Bosons with frustrated hopping on the breathing kagome lattice at fixed chemical potential: moment bootstrap

Each site of the infinite breathing kagome lattice (up and down triangles share corners) holds any number of bosons, n = b†b. A site has 2 up bonds and 2 down bonds.
H = Σ_up (b_i†b_j + h.c.) + ½ Σ_down (b_i†b_j + h.c.) + Σ n_i(n_i − 1) + ½ Σ n_i.
Bound e, the lowest energy per site over all particle numbers.

Bounds and proved ranges are rounded outwards (lower ends down, upper ends up). Gaps come from the rounded bounds.

For a first lower bound, dropping (b_i + b_j)†(b_i + b_j) ≥ 0 from every bond leaves n(n − 1) − (5/2)n on each site. For n = 0, 1, 2, … this convex function starts 0, −5/2, −3, −3/2, 2, so e ≥ −3.

Trial states give the upper bounds −0.373 from a mean-field product with ⟨n⟩ = 0.71 and |⟨b⟩| = 0.80; −0.401 from a product of clusters of 3 sites.

The bootstrap works with the moments of a large periodic lattice's ground state, which stays a ground state when averaged over the space group, complex conjugation and the global phase. Let 1 be a neighbour of site 0 across an up bond and 2 be a neighbour across a down bond, and average over the choices. Then
e = ½⟨n⟩ + ⟨b†²b²⟩ + 2⟨b₀†b₁⟩ + ⟨b₀†b₂⟩.
Minimizing this under constraints that the ground state obeys gives a lower bound. For any operators O, the matrix ⟨O†O′⟩ is positive (positivity), and ⟨[H, O]⟩ = 0 (stationarity). As no O can lower the energy, the matrix G(O, O′) = ½⟨O†[H, O′] + O′†[H, O]⟩ is positive too (stability). For example,
G(b, b) = −½⟨n⟩ − 2⟨b†²b²⟩ − 2⟨b₀†b₁⟩ − ⟨b₀†b₂⟩
G(b†, b†) = 1/2 + (9/2)⟨n⟩ + 2⟨b†²b²⟩ + 2⟨b₀†b₁⟩ + ⟨b₀†b₂⟩
G(n, n) = −2⟨b₀†b₁⟩ − ⟨b₀†b₂⟩
G(b², b²) = −3⟨b†²b²⟩ − 4⟨b†³b³⟩ − 4⟨b₀†²b₀b₁⟩ − 2⟨b₀†²b₀b₂⟩
G(b†b², b†b²) = −(5/2)⟨b†²b²⟩ − (13/2)⟨b†³b³⟩ − 2⟨b†⁴b⁴⟩ − 4⟨b₀†²b₀b₁⟩ − 2⟨b₀†²b₀b₂⟩ − 2⟨b₀†³b₀²b₁⟩ − ⟨b₀†³b₀²b₂⟩
G(b†², b†²) = 6 + 36⟨n⟩ + 27⟨b†²b²⟩ + 4⟨b†³b³⟩ + 8⟨b₀†b₁⟩ + 4⟨b₀†b₂⟩ + 4⟨b₀†²b₀b₁⟩ + 2⟨b₀†²b₀b₂⟩
G(b, b†b²) = −(5/2)⟨b†²b²⟩ − 2⟨b†³b³⟩ − 2⟨b₀†²b₀b₁⟩ − ⟨b₀†²b₀b₂⟩

The first rung is positivity for the operators 1, b₀², b₀³, and b, b† and n on site 0 and its 4 neighbours. Later rungs add stationarity and stability, which grow with the moments in use, and these groups of operators with their adjoints (not counting any that the first rung has):
hops (8 operators): b_i†b_j, n_j on bonds at site 0
far (44 operators): b within three steps
two-step (28 operators): b_i†b_k for two-step paths that contain site 0, other than the hops
cubics (42 operators): b_i, n_i b_i, n_i b_j, b_i†b_j² on the hops' bonds
pairs (17 operators): b_i², b_i b_j there
quartics (25 operators): b_i†²b_i², b_i†²b_i b_j, n_i n_j there
integers: ⟨O†(n₀ − m)(n₀ − m − 1)O′⟩ is positive, for m = 0…3 and O of degree 2 or less
Each dual certificate is checked in interval arithmetic. Its residual is controlled by a priori bounds ⟨b†ᵏbᵏ⟩ ≤ 2.3, 3.4, 6.6, 14, … for k = 1, 2, …, which follow from G(bᵏ, bᵏ) ≥ 0.

Each row keeps the earlier constraints. Where there was a choice, the first column shows the gap that each candidate would leave, and the best was taken. Gaps to −0.401 are relative to the size of the best trial state's hopping energy, which is 0.996.
gap if added | added | moments | largest matrix | e ≥ | gap | seconds (other candidates excluded)
– | first rung | 11 | 6 | −1.001 | 60% | 0.03
– | stationarity and stability | 22 | 6 | −1.001 | 60% | 0.03
hops 29%, far 60%, two-step 45%, cubics 30%, pairs 60%, quartics 60%, integers 60% | hops | 114 | 14 | −0.692 | 29% | 0.06
far 29%, two-step 22%, cubics 24%, pairs 28%, quartics 23%, integers 29% | two-step | 232 | 42 | −0.624 | 22% | 0.2
far 22%, cubics 18%, pairs 19%, quartics 17%, integers 22% | quartics | 510 | 67 | −0.566 | 17% | 0.5
far 17%, cubics 14%, pairs 14%, integers 15% | cubics | 842 | 67 | −0.536 | 14% | 1
far 13%, pairs 13%, integers 13% | integers | 864 | 67 | −0.527 | 13% | 2
far 12%, pairs 12% | far | 1563 | 67 | −0.521 | 12% | 9
– | pairs | 1563 | 67 | −0.520 | 12% | 10
The last rung has 215 stationarity equations. Its gap is 20% without stability, 18% without hops, 18%* without quartics, 17% without two-step, 13% without cubics and still 12% without any one of stationarity, far, integers or pairs. An asterisk means that the solver stalled short of the optimum, and the entry is the best that was certified with those constraints or some of them.

Some optimal moments of the first and last rungs follow. They are uncertified, and quantities at an optimum use their unrounded values. Extremizing a moment on the last rung, with the energy held below the best trial state's, proves a range for it. A dash marks a first-rung moment that isn't in e, or a range that wasn't calculated.
moment | first rung | last rung | proved range
⟨n⟩ | 1.00 | 0.85 | 0.51 to 1.06
⟨b†²b²⟩ | 0.00 | 0.20 | 0.03 to 0.37
⟨b₀†b₁⟩ | −0.50 | −0.38 | −0.47 to −0.23
⟨b₀†b₂⟩ | −0.500 | −0.372 | –
⟨n₀n₁⟩ | – | 0.649 | –
⟨b†³b³⟩ | – | 0.060 | –
At the last optimum, G(b, b†b²)² ≤ G(b, b) G(b†b², b†b²) reads 0.0813² ≤ 0.324 × 0.352. The bounds leave open whether the density is exactly 1. Maximizing e under the same constraints, with no trial state, gives e ≤ −0.094. In all, −0.520 ≤ e ≤ −0.401. Fitted to the last rung's moments, the operator A ≈ b₀ + 0.86n₀b₀ + 0.59 Σ_up b_j + 0.43 Σ_down b_j + 0.15n₀ Σ_up b_j − 0.0026n₀ Σ_down b_j + 0.3 Σ_up n_j b_j + 0.24 Σ_down n_j b_j has ⟨A†A⟩ = 0.0058 before rounding, against 0.85 for its first term alone, so its square is a nearly tight constraint.

With stationarity, stability, hops, two-step and quartics added, at other chemical potentials:
coefficient of Σ n | e ≥ | trial state's e | ⟨n⟩
0 | −1.03 | −0.84 | 0.63 to 1.37
−1/2 | −1.63 | −1.42 | 0.88 to 1.64